Pairing of 35 active spin-½ fermions in momentum shells of a periodic cube: quasi-spin bounds

Above one frozen level, the model keeps four levels at ε = 0, 1, 2, 3 (in model units), with room for 6, 12, 8, 6 time-reversed pairs. Of the 35 spin-½ fermions, one in level 3 stays unpaired (seniority 1), and its fixed energy 2 is left out. With p_j pairs in level j, and S₊ = Σ S_j₊ creating a pair in any state,
H = 2 p₂ + 4 p₃ + 6 p₄ − G S₊S₋, G = 0.05.
Bound the lowest energy E in this sector.

Bounds are rounded outwards (lower ones down, upper ones up), and the terms that go into them to the safe side. Gaps come from the printed numbers, unless stated otherwise.

Blocking leaves Ω = 6, 12, 7, 6 places for 17 pairs. The levels are quasi-spins 3, 6, 7/2, 3, with S_j₊S_j₋ = p_j(Ω_j − p_j + 1). The Fermi sea p = (6, 11, 0, 0) gives E ≤ 22 − 0.05·(6·1 + 11·2) = 20.6. The total quasi-spin is ≤ 31/2, so its Casimir gives S₊S₋ ≤ 17·15 = 255 and E ≥ 22 − 0.05·255 = 9.25. The state φ that attains 255 fills each level to 17/31, and has energy (17/31)·88 − 12.75 ≤ 35.509.

Schur complement. The state φ draws 17 of 31 places without replacement, so its energy variance is (17·14/30)·[376/31 − (88/31)²] ≤ 32.2947. Orthogonal to φ the quasi-spin is ≤ 29/2, so S₊S₋ ≤ 16·14 and H ≥ 22 − 0.05·224 = 10.8. With φ's energy rounded down, the lower root of (35.508 − E)(10.8 − E) = 32.2947 gives E ≥ 9.555.

Cauchy–Schwarz. With weights w = 0.21, 0.47, 0.23, 0.09 of sum 1, S₊S₋ ≤ Σ S_j₊S_j₋/w_j, so H ≥ Σ f_j(p_j) with convex f_j:
f₁ = −(0.05/0.21) p(7 − p), increments −1.429, −0.952, −0.476, 0, 0.476, 0.952
f₂ = 2 p − (0.05/0.47) p(13 − p), increments 0.723, 0.936, 1.149, 1.362, …, 3.064
f₃ = 4 p − (0.05/0.23) p(8 − p), increments 2.478, 2.913, 3.348, 3.783, 4.217, 4.652, 5.087
f₄ = 6 p − (0.05/0.09) p(7 − p), increments 2.667, 3.778, 4.889, 6.000, 7.111, 8.222
The 17 smallest increments end at 2.638 (next: 2.667) and give p = (6, 10, 1, 0), so E ≥ −1.4286 + 16.8085 + 2.4782 + 0 ≥ 17.858.

Barta. No off-diagonal element of H is positive, so E is at least the least local energy Hψ/ψ of any ψ > 0. With the amplitude Π x_j^p_j on each placement of the 17 pairs, Hψ/ψ = Σ 2ε_j p_j − G[17 + (Σ p_j/x_j)(Σ (Ω_j − p_j) x_j)]. For x = 1, 0.64, 0.16, 0.14, the five lowest of the 353 fillings p and the highest are
(6, 11, 0, 0): 22 − 0.05·(17 + 23.1875·2.6) ≥ 18.135
(6, 4, 7, 0): 36 − 0.05·(17 + 56·5.96) ≥ 18.462
(6, 10, 1, 0): 24 − 0.05·(17 + 27.875·3.08) ≥ 18.857
(6, 5, 6, 0): 34 − 0.05·(17 + 51.3125·5.48) ≥ 19.090
(6, 3, 7, 1): 40 − 0.05·(17 + 61.5804·6.46) ≥ 19.259
(0, 11, 0, 6): 58 − 0.05·(17 + 60.0447·7.76) ≥ 33.852
So E ≥ 18.135.

Two-level pieces. Write H as a sum of three pieces, each with one step of the spectrum and a share of G, so that E is at least the sum of their minima. With q pairs above level k, a piece is tridiagonal in q, for two quasi-spins that Perron–Frobenius makes maximal.
k | piece | quasi-spins | q | lowest ≥
1 | 2 q − 0.0005 S₊S₋ | 3, 25/2 | 11 to 17 | 21.9143
2 | 2 q − 0.049 S₊S₋ | 9, 13/2 | 0 to 13 | −3.3963
3 | 2 q − 0.0005 S₊S₋ | 25/2, 3 | 0 to 6 | −0.0767
Piece 1 has diagonal (21.9145, 23.911, 25.9095, 27.91, 29.9125, 31.917, 33.9235) and off-diagonal −0.0005·(√1008, √1690, √2016, √1980, 40, √918). Shifted by −21.9143, its pivots are 0.000200, 0.737, 3.99, 6.00, 8.00, 10.0, 12 > 0.
Piece 3 has diagonal (−0.0765, 1.917, 3.9125, 5.91, 7.9095, 9.911, 11.9145) and off-diagonal −0.0005·(√918, 40, √1980, √2016, √1690, √1008). Shifted by 0.0767, its pivots are 0.000200, 0.846, 3.99, 5.99, 7.99, 9.99, 12 > 0.
Summing all three, E ≥ 18.441.

The projected BCS state (S₁₊ + 0.36 S₂₊ + 0.045 S₃₊ + 0.02 S₄₊)¹⁷|blocked⟩/17! has a squared norm of about 4.27×10⁻⁹, the t¹⁷ coefficient of (1 + t)⁶ (1 + 0.1296 t)¹² (1 + 0.002025 t)⁷ (1 + 0.0004 t)⁶. It has ⟨p⟩ ≈ 5.90, 10.5, 0.490, 0.0864 and, from unrounded values, Σ 2ε_j⟨p_j⟩ ≤ 23.52994 and ⟨S₊S₋⟩ ≥ 73.66341, so E ≤ 23.52994 − 0.05·73.66341 ≤ 19.8468. Barta's least and greatest local energies Hψ/ψ for a converged ψ > 0 (353 components, 20 ms) give 19.8166 ≤ E ≤ 19.8167, with ⟨p⟩ ≈ 5.90, 10.5, 0.493, 0.0884. That upper bound is a gain of 0.7833 on the sea, of which this projected state misses 3.8%.

The column G = 0.05 gives the gap from each lower bound above to 19.8167, as a share of that gain. The other two use their own gains, and retuned, unrounded bounds.
method | G = 0.0125 | G = 0.05 | G = 0.2 | time
Casimir | 9860% | 1349% | 87% | <1 ms
Schur | 12689% | 1310% | 68% | <1 ms
Cauchy–Schwarz | 1069% | 250% | 33% | 50 ms
Barta | 551% | 215% | 8.9% | 40 ms
two-level pieces | 311% | 176% | 11% | 30 ms